An electron in a layer with image forces and a magnetic field: local-energy bounds

In effective atomic units, H = −½ d²/dz² + 0.25/z + 0.005z² acts in the 1D continuum region 0 < z < 6, with ψ = 0 on both walls. The 1/z term is the repulsion from an image charge. A magnetic field B = 0.1 lies in the plane of the walls, and the momentum along them centres its parabola at z = 0. Bound E, the lowest level, from both sides.

Bounds, including intermediate ones, are rounded outwards (lower ones down, upper ones up). Gaps and shortfalls come from the printed numbers.

Since 0.25/z + 0.005z² ≥ 0.128, and the lowest level without it is at least 0.137, E ≥ 0.2650.

Put z = 6x and write ψ = f(x). On 0 < x < 1,
  Hf = [−25x f″ + (75 + 324x³)f]/(1800x).
The boundary conditions are f(0) = 0 and f(1) = 0. If f > 0 inside, E lies between the extremes of the local energy e = Hf/f (Barta). For e to stay finite, f needs f″(0) = 3f′(0) and f″(1) = 0.

Degree 4 allows:
  f = x(1 − x)(2 + 5x − 4x²) = 2x + 3x² − 9x³ + 4x⁴,
  f′ = 2 + 6x − 27x² + 16x³,
  f″ = 6 − 54x + 48x²,
  1800x·Hf = 1575x² − 1875x³ + 948x⁴ + 972x⁵ − 2916x⁶ + 1296x⁷,
  e = (525 − 100x + 216x² + 540x³ − 432x⁴)/(1200 + 3000x − 2400x²).
Expand both polynomials in x^j(1 − x)^(4 − j):
j | numerator | denominator | ratio
0 | 525 | 1200 | 0.438
1 | 2000 | 7800 | 0.256
2 | 3066 | 13800 | 0.222
3 | 2772 | 9000 | 0.308
4 | 749 | 1800 | 0.416
The denominators are positive, so f has no other zero and e is a weighted mean of the ratios. Rows 2 and 0 prove 0.222 ≤ E ≤ 0.438. Subdivision sharpens that to 0.268 ≤ E ≤ 0.438, with e least near x = 0.43.

Degree 10 does better:
  f = x(1 − x)(50 + 125x − 10x² − 173x³ − 32x⁴ + 161x⁵ − 7x⁶ − 70x⁷ + 25x⁸) = 50x + 75x² − 135x³ − 163x⁴ + 141x⁵ + 193x⁶ − 168x⁷ − 63x⁸ + 95x⁹ − 25x¹⁰,
  f′ = 50 + 150x − 405x² − 652x³ + 705x⁴ + 1158x⁵ − 1176x⁶ − 504x⁷ + 855x⁸ − 250x⁹,
  f″ = 150 − 810x − 1956x² + 2820x³ + 5790x⁴ − 7056x⁵ − 3528x⁶ + 6840x⁷ − 2250x⁸,
  1800x·Hf = 25875x² + 38775x³ − 66525x⁴ − 109875x⁵ + 147135x⁶ + 22788x⁷ − 130041x⁸ + 125907x⁹ − 56307x¹⁰ − 20412x¹¹ + 30780x¹² − 8100x¹³,
  e = (8625 + 21550x − 625x² − 37250x³ + 11795x⁴ + 19391x⁵ − 23956x⁶ + 18013x⁷ − 756x⁸ − 7560x⁹ + 2700x¹⁰)/(30000 + 75000x − 6000x² − 103800x³ − 19200x⁴ + 96600x⁵ − 4200x⁶ − 42000x⁷ + 15000x⁸).
Expand both polynomials in x^j(1 − x)^(10 − j):
j | numerator | denominator | ratio
0 | 8625 | 30000 | 0.28750
1 | 107800 | 375000 | 0.28747
2 | 581450 | 2019000 | 0.28799
3 | 1768550 | 6148200 | 0.28765
4 | 3354995 | 11686200 | 0.28709
5 | 4161711 | 14475600 | 0.28750
6 | 3428974 | 11887800 | 0.28844
7 | 1858449 | 6454200 | 0.28794
8 | 644557 | 2244000 | 0.28724
9 | 131318 | 455400 | 0.28836
10 | 11927 | 41400 | 0.28809
Rows 4 and 6, rounded outwards, prove 0.28709 ≤ E ≤ 0.28845. Subdivision sharpens that to 0.28749 ≤ E ≤ 0.28813, with e least near x = 0.006.

The next level is Δ ≈ 0.445 higher. Polynomials fitted to flatten e about a numerical solution's energy, checked exactly, give:
degree | lower | upper | gap/Δ | seconds
6 | 0.278 | 0.299 | 0.047 | 0.007
8 | 0.2868 | 0.2887 | 0.0043 | 0.01
10 | 0.287681 | 0.287768 | 2.0e-4 | 0.02
12 | 0.2877232 | 0.2877264 | 7.2e-6 | 0.02
15 | 0.2877248184 | 0.2877248213 | 6.5e-9 | 0.03

At E ≈ 0.28772 the eigenfunction's series begins x + 1.5x² − 2.70x³ − 3.27x⁴ + 2.96x⁵, and f/50 begins x + 1.5x² − 2.7x³ − 3.26x⁴ + 2.82x⁵. The printed f of degree 10 has ⟨z⟩ ≈ 3.068, against 3.067 for the eigenfunction (both uncertified). Its bounds are 0.0014 Δ apart, while its mean energy is only 5.6e-8 Δ above E (from unrounded values). The comparison bound falls short of the best upper bound by 0.051 Δ (potential's minimum).

The lowest level of H + gz is concave in g, with slope ⟨z⟩. Local-energy bounds put it above 0.2907898 at g = 0.001, above 0.2846549 at g = −0.001 and below 0.2877249 at g = 0. The two chords give 3.0649 ≤ ⟨z⟩ ≤ 3.0700.